Effective mass along ∇x from the ground state's density, in a hexagonal lattice with space group P6̄2c

In the infinite continuum, H = −∇² + (∇²√ρ)/√ρ has ground state √ρ, where

ρ = 1 − 0.15 C₁ + 0.15 C₂ − 0.2 C₃
C₁ = cos x + cos y + cos(x − y)
C₂ = [sin x − sin y − sin(x − y)] sin z
C₃ = sin(2x − y) − sin(x − 2y) − sin(x + y)

The coordinates are the phases of the reciprocal basis vectors, in which ∇² = ∂x² + ∂x∂y + ∂y² + 0.5∂z². For small k along ∇x the lowest band is φ|k|². Bound φ = m/m*, which is also a mean-field condensate's superfluid fraction at this density.

Bounds are rounded outwards (lower ones down, upper ones up). Percentages come from the printed numbers.

For periodic u, the state √ρ exp(iκ(x + u)) has energy κ²J, where J = ⟨ρ|∇(x + u)|²⟩ is a mean over the cell. The best u is exact to order κ², so φ = min J. Subdividing the cell proves 0.42 ≤ ρ ≤ 1.62, so φ ≥ 0.42. By Cauchy–Schwarz, any conserved current also gives a lower bound. A uniform one gives φ ≥ 1/⟨1/ρ⟩ ≥ 0.87. At fixed x, ρ averages to 1 − 0.15 cos x, so the best u(x) gives the harmonic mean of that, φ ≤ 0.989.

Any u has a residual r = ∇·ρ∇(x + u), and correcting it would lower J by exactly ⟨r (−∇·ρ∇)⁻¹ r⟩. Replacing ρ there by its extremes puts the minimum between J − R/0.42 and J − R/1.62, where R = ⟨r (−∇²)⁻¹ r⟩. These 28 waves are needed, with −∇²f = tf:

wave | t | mean square
f₁ = sin x | 1 | 1/2
f₂ = sin y + sin(x − y) | 1 | 1
f₃ = cos x sin z | 1.5 | 1/4
f₄ = cos y sin z + cos(x − y) sin z | 1.5 | 1/2
f₅ = cos(2x − y) − cos(x + y) | 3 | 1
f₆ = sin z | 0.5 | 1/2
f₇ = cos y − cos(x − y) | 1 | 1
f₈ = sin y sin z − sin(x − y) sin z | 1.5 | 1/2
f₉ = sin(2x − y) + sin(x + y) | 3 | 1
f₁₀ = sin y cos 2z + sin(x − y) cos 2z | 3 | 1/2
f₁₁ = cos(2x − y) sin z + cos(x + y) sin z | 3.5 | 1/2
f₁₂ = cos(x − 2y) sin z | 3.5 | 1/4
f₁₃ = sin 2x | 4 | 1/2
f₁₄ = cos 2y − cos(2x − 2y) | 4 | 1
f₁₅ = sin 2y + sin(2x − 2y) | 4 | 1
f₁₆ = cos 2x sin z | 4.5 | 1/4
f₁₇ = sin 2y sin z − sin(2x − 2y) sin z | 4.5 | 1/2
f₁₈ = cos 2y sin z + cos(2x − 2y) sin z | 4.5 | 1/2
f₁₉ = sin(2x − y) cos 2z + sin(x + y) cos 2z | 5 | 1/2
f₂₀ = sin 2x cos 2z | 6 | 1/4
f₂₁ = cos(3x − y) − cos(2x + y) | 7 | 1
f₂₂ = cos(3x − 2y) − cos(x + 2y) | 7 | 1
f₂₃ = cos(2x − 3y) − cos(x − 3y) | 7 | 1
f₂₄ = sin(3x − y) sin z − sin(2x + y) sin z | 7.5 | 1/2
f₂₅ = sin(3x − 2y) sin z − sin(x + 2y) sin z | 7.5 | 1/2
f₂₆ = sin 3x | 9 | 1/2
f₂₇ = sin 3y + sin(3x − 3y) | 9 | 1
f₂₈ = sin(4x − 2y) + sin(2x + 2y) | 12 | 1

∇x·∇C₁ = −f₁ − 0.5 f₂, ∇x·∇C₂ = f₃ − 0.5 f₄ and ∇x·∇C₃ = 1.5 f₅. So u = 0 has r = 0.15 f₁ + 0.075 f₂ + 0.15 f₃ − 0.075 f₄ − 0.3 f₅ and R = 0.15²×(1/2)/1 + 0.075²×1/1 + 0.15²×(1/4)/1.5 + 0.075²×(1/2)/1.5 + 0.3²×1/3 ≈ 0.05250, giving 0.875 ≤ φ ≤ 0.968. Next vary u in f₁, f₂, f₃ and f₅.

−∇·(C₁∇f₁) = (1/4) f₂ + (3/4) f₉ + f₁₃
−∇·(C₂∇f₁) = −(1/4) f₄ + (3/4) f₁₁ − f₁₆
−∇·(C₃∇f₁) = (1/4) f₇ − (1/2) f₁₄ − (5/4) f₂₁
−∇·(C₁∇f₂) = (1/2) f₁ − (1/4) f₂ + (3/4) f₉ + f₁₅
−∇·(C₂∇f₂) = (1/2) f₃ + (1/4) f₄ − (3/4) f₁₁ − (3/2) f₁₂ + f₁₈
−∇·(C₃∇f₂) = (1/4) f₇ − (1/2) f₁₄ − (5/4) f₂₂ + (5/4) f₂₃
−∇·(C₁∇f₃) = (1/2) f₄ + (1/4) f₆ + f₁₁ + (5/4) f₁₆
−∇·(C₂∇f₃) = (1/8) f₂ − (3/8) f₉ − (3/8) f₁₀ + (1/2) f₁₃ + (5/8) f₁₉ − (3/4) f₂₀
−∇·(C₃∇f₃) = (3/4) f₁₇ + (3/2) f₂₄
−∇·(C₁∇f₅) = −(3/4) f₇ − (3/2) f₁₄ + (9/4) f₂₁ + (9/4) f₂₂
−∇·(C₂∇f₅) = (3/4) f₈ − (3/2) f₁₇ + (9/4) f₂₄ − (9/4) f₂₅
−∇·(C₃∇f₅) = (3/4) f₉ − (9/2) f₂₆ − (9/4) f₂₇ + 3 f₂₈

With coefficients c₁, c₂, c₃ and c₅, J = 1 − 0.15 c₁ − 0.15 c₂ − 0.075 c₃ + 0.6 c₅ + 0.5 c₁² − 0.075 c₁c₂ + 1.0375 c₂² + 0.0375 c₂c₃ + 0.375 c₃² + 3 c₅². Near its minimum, u = 0.16 f₁ + 0.08 f₂ + 0.1 f₃ − 0.1 f₅ has J ≈ 0.94903 and
r = −0.004 f₁ − 0.003875 f₂ − 0.006 f₃ − 0.0645 f₄ + 0.00375 f₆ + 0.02325 f₇ + 0.01125 f₈ + 0.017625 f₉ + 0.005625 f₁₀ + 0.006 f₁₁ + 0.018 f₁₂ + 0.0165 f₁₃ − 0.0015 f₁₄ + 0.012 f₁₅ + 0.04275 f₁₆ − 0.0075 f₁₇ − 0.012 f₁₈ − 0.009375 f₁₉ + 0.01125 f₂₀ − 0.07375 f₂₁ − 0.05375 f₂₂ + 0.02 f₂₃ + 0.06375 f₂₄ − 0.03375 f₂₅ + 0.09 f₂₆ + 0.045 f₂₇ − 0.06 f₂₈.
Then R ≈ 0.00493 (its largest parts being 28% from f₄, 16% from f₂₁ and 11% from f₇), so 0.9372 ≤ φ ≤ 0.9460. The best u has the symmetry of ∇x·∇ρ, and all such waves up to a cutoff give:

symmetrized waves in u | J ≤ | φ ≥ | φ ≤ | width/(1 − φ) | time
12 with t ≤ 3 | 0.9469 | 0.9399 | 0.9451 | 9.2% | 1 ms
28 with t ≤ 5.5 | 0.9467 | 0.9401 | 0.9450 | 8.7% | 1 ms
62 with t ≤ 9 | 0.94412 | 0.94289 | 0.94381 | 1.6% | 1 ms
138 with t ≤ 17 | 0.94365 | 0.94341 | 0.94359 | 0.32% | 3 ms
311 with t ≤ 30 | 0.943542 | 0.943519 | 0.943537 | 0.032% | 7 ms
487 with t ≤ 40.5 | 0.9435322 | 0.9435291 | 0.9435314 | 0.0041% | 13 ms

So 1.0598481 ≤ m*/m ≤ 1.0598508. Second order in ρ − 1 gives 1 − 0.05250, which is provably too high, by about 7.0% of 1 − φ. Along ∇z, φ lies in [0.9947, 0.9948], so that direction is lighter.

Changing the modulation gives:

ρ | second order | certified φ
1 − 0.075 C₁ + 0.075 C₂ − 0.1 C₃ | 0.9869 | [0.9866, 0.9867]
1 + 0.15 C₂ − 0.2 C₃ | 0.9644 | [0.9626, 0.9627]
1 − 0.15 C₁ − 0.2 C₃ | 0.9531 | [0.9490, 0.9491]
1 − 0.15 C₁ + 0.15 C₂ | 0.9775 | [0.9768, 0.9769]